The second Pᵉ level of three bosons on a centre of charge 11, from its neighbours in Z

Three identical spinless bosons of unit mass and charge −1 move around a fixed charge Z = 11. In the continuum and in atomic units, H = Σᵢ(pᵢ²/2 − 11/rᵢ) + Σᵢ<ⱼ 1/rᵢⱼ. The sector Pᵉ has L = 1 and even parity, with multiplets at E₁ ≤ E₂ ≤ …. Separate calculations give lower bounds on Y = E₁ + E₂ for two other values of the attracting charge Z, and for each two orthonormal trial states whose sums have kinetic energy at most T, ⟨Σ1/rᵢ⟩ at least A and repulsion at most B:
Z | Y ≥ | T | A | B
10 | −125.96967 | 125.96824 | 25.90792 | 7.14275
18 | −418.78812 | 418.78504 | 47.29640 | 13.76499
For Z = 11 it's also known that −77.67839 ≤ E₁ ≤ −77.66577.
What do these prove about E₂ at Z = 11, with no new integrals?

Bounds are rounded outwards (lower ones down, upper ones up), with square roots rounded up, and Y/Z² and levels without repulsion down. Gaps come from the printed bounds.

E₂ isn't a minimum over states, but by Ky Fan's principle Y is a minimum over orthonormal pairs (in one component of each multiplet), so each row gives an upper bound T − 11A + B. Shrinking all lengths by s makes that s²T − s(11A − B), whose least value is −(11A − B)²/(4T).
From Z = 10: 11A − B = 277.84437, so Y ≤ −151.87613 as it stands, and Y ≤ −153.20824 at s ≈ 1.1028.
From Z = 18: 11A − B = 506.49541, so Y ≤ −87.71037 as it stands, and Y ≤ −153.14396 at s ≈ 0.6047.

Without repulsion the sector begins with 1s2p3p at −82.34723; 1s2p4p at −79.40625, so Y ≥ −(385/288)Z² ≥ −161.75348. Gaps below are measured from −153.20824, relative to the 8.54524 between these two.

1. In lengths 1/Z, H/Z² has a unit attracting charge and a positive repulsion of strength 1/Z. So Y/Z² can only rise as Z falls, and Y ≥ (11/18)² × (−418.78812) ≥ −156.39927, a gap of 37%.
2. A minimum of linear functions of Z is concave, and lies above its chords. As 11 = (7/8)·10 + (1/8)·18, Y ≥ (7/8)(−125.96967) + (1/8)(−418.78812) ≥ −162.57198, a gap of 110%. Even −(385/288)Z² alone would lose (385/288) × 1 × 7 = 9.36 to this chord, against the 9.36 lost here.
3. Likewise Y/Z² is concave in 1/Z. As 1/11 = (35/44)/10 + (9/44)/18, Y ≥ 121[(35/44)(−1.25969670) + (9/44)(−1.29255593)] ≥ −153.23657, a gap of 0.33%.
4. By the dilation above, √(−Y) is a maximum of the linear functions (ZA − B)/(2√T), so it's convex in Z. Then √(−Y) ≤ (7/8) × 11.2236211 + (1/8) × 20.4643134, and Y ≥ −153.23241, a gap of 0.28%.
5. Its slope never exceeds the limit √(385/288), so Z = 10 alone gives √(−Y) ≤ 11.2236211 + 1 × 1.1562031, and Y ≥ −153.26005, a gap of 0.61%.

Thus −153.23241 ≤ Y ≤ −153.20824, by step 4. Subtracting the opposite bounds on E₁ gives −75.56664 ≤ E₂ ≤ −75.52985, and E₂ − E₁ ≥ 2.09913. Uncertified, an interpolation of separate variational energies at Z = 4, 6, 10 and 18 gives Y ≈ −153.21299, and step 4 with those energies as inputs gives −153.23087. So of the gap of 0.02417, about 0.00475 is in the borrowed trial states, 0.01788 in the chord and 0.00154 in the given lower bounds.